Shifting the density of five strictly correlated atoms on 9 sites of a simple cubic lattice

A finite lattice model has five atoms, at most one per site. The sites are A (1,0,0), B (0,0,1), C (1,0,1), D (2,0,1), E (6,1,0), F (6,0,1), G (7,1,1), H (6,2,1), J (5,3,1). The soft-core pair energy 200/(1 + r⁶/27) is rounded to w = 193, 154, 59, 22, 10, 5, 1, 1, 1, 0, 0, 0, 0, 0, 0, 0, 0, 0, 0, 0 at squared distances r² = 1, 2, 4, 6, 8, 10, 16, 18, 20, 25, 26, 27, 29, 30, 34, 36, 37, 38, 40, 50. For 0 ≤ x ≤ 0.9 the mean occupations are ρ = A 0.4, B 0.1 + x, C 0.5, D 1 − x, E 0.7, F 0.7, G 0.4, H 0.6, J 0.6. A plan is a mixture of configurations (lists of occupied sites) with these means, and V(x) is the least mean repulsion of any plan.

The pair energies are
    B   C   D E   F   G   H   J
A 154 193 154 0   0   0   0   0
B     193  59 0   0   0   0   0
C         193 0   0   0   0   0
D             1   1   0   1   1
E               154 154 154  22
F                   154  59   5
G                       154  10
H                           154

Lower bounds. For a potential u on the sites, let c be the least of repulsion minus summed u over the 126 configurations. Averaging over a plan gives V(x) ≥ c + Σ u_i ρ_i(x), a line of slope u_B − u_D. Each u below is optimal at the stated x, and a configuration that attains c is in brackets.
1. At x = 0, u = (129, 34, 168, 132, 149, 132, 136, 186, 0) has c = 560 − 764 = −204 (ACEFH) and Σuρ = 633.7 − 98x, so V ≥ 429.7 − 98x.
2. At x = 0.9, u = (149, 149, 188, 56, 149, 132, 137, 186, 0) has c = 428 − 672 = −244 (ABDFH) and Σuρ = 587.6 + 93x, so V ≥ 343.6 + 93x.
3. Lines 1 and 2 cross at x ≈ 0.45, where u = (92, 92, 226, 95, 149, 132, 136, 186, 0) has c = 560 − 785 = −225 (ACEFH) and Σuρ = 616.7 − 3x, so V ≥ 391.7 − 3x.
4. Lines 2 and 3 cross at x ≈ 0.50, where u = (148, 148, 187, 56, 149, 132, 136, 186, 0) has c = 428 − 670 = −242 (ABDFH) and Σuρ = 586.2 + 92x, so V ≥ 344.2 + 92x.

Upper bounds. At both ends, and wherever the highest line changes, a plan attains it:
x = 0: 0.3 ADEFH + 0.3 CDEGJ + 0.2 CDFHJ + 0.1 ADFGJ + 0.1 BDEFH costs 0.3·524 + 0.3·381 + 0.2·414 + 0.1·325 + 0.1·429 = 429.7.
Lines 1 and 3, x = 38/95 = 0.4: 0.4 ACEFH + 0.2 BDEGJ + 0.2 BDFHJ + 0.1 BDFGJ + 0.1 CDEGJ costs 0.4·560 + 0.2·247 + 0.2·280 + 0.1·230 + 0.1·381 = 390.5.
Lines 3 and 4, x = 47.5/95 = 0.5: 0.4 ACEFH + 0.3 BDEGJ + 0.1 BCFHJ + 0.1 BDFGJ + 0.1 BDFHJ costs 0.4·560 + 0.3·247 + 0.1·411 + 0.1·230 + 0.1·280 = 390.2.
Lines 4 and 2, x = 0.6: 0.3 ACEFH + 0.3 BDEGJ + 0.2 BCFHJ + 0.1 ABEFH + 0.1 BDFGJ costs 0.3·560 + 0.3·247 + 0.2·411 + 0.1·521 + 0.1·230 = 399.4.
x = 0.9: 0.4 ABEFH + 0.2 BCEGJ + 0.2 BCFHJ + 0.1 BCFGJ + 0.1 BDEGJ costs 0.4·521 + 0.2·379 + 0.2·411 + 0.1·362 + 0.1·247 = 427.3.
Mixing neighbouring plans attains it in between, so V is exact throughout. Its greatest sag below its end-to-end chord is 38.17, and relative to that the largest gap was 13% with 2 lines and 0.26% with 3.

At a kink two potentials are optimal, so their difference stops a combination of counts n from fluctuating:
x | slope | in every optimal plan
0.4 | −98 → −3 | 58n(BC) − 37n(AD) = 21
0.5 | −3 → 92 | 56n(AB) − 39n(CD) = 17
0.6 | 92 → 93 | n(ABCG) = 2
For any bias b between −98 and −3, V(x) − bx is least at x = 0.4.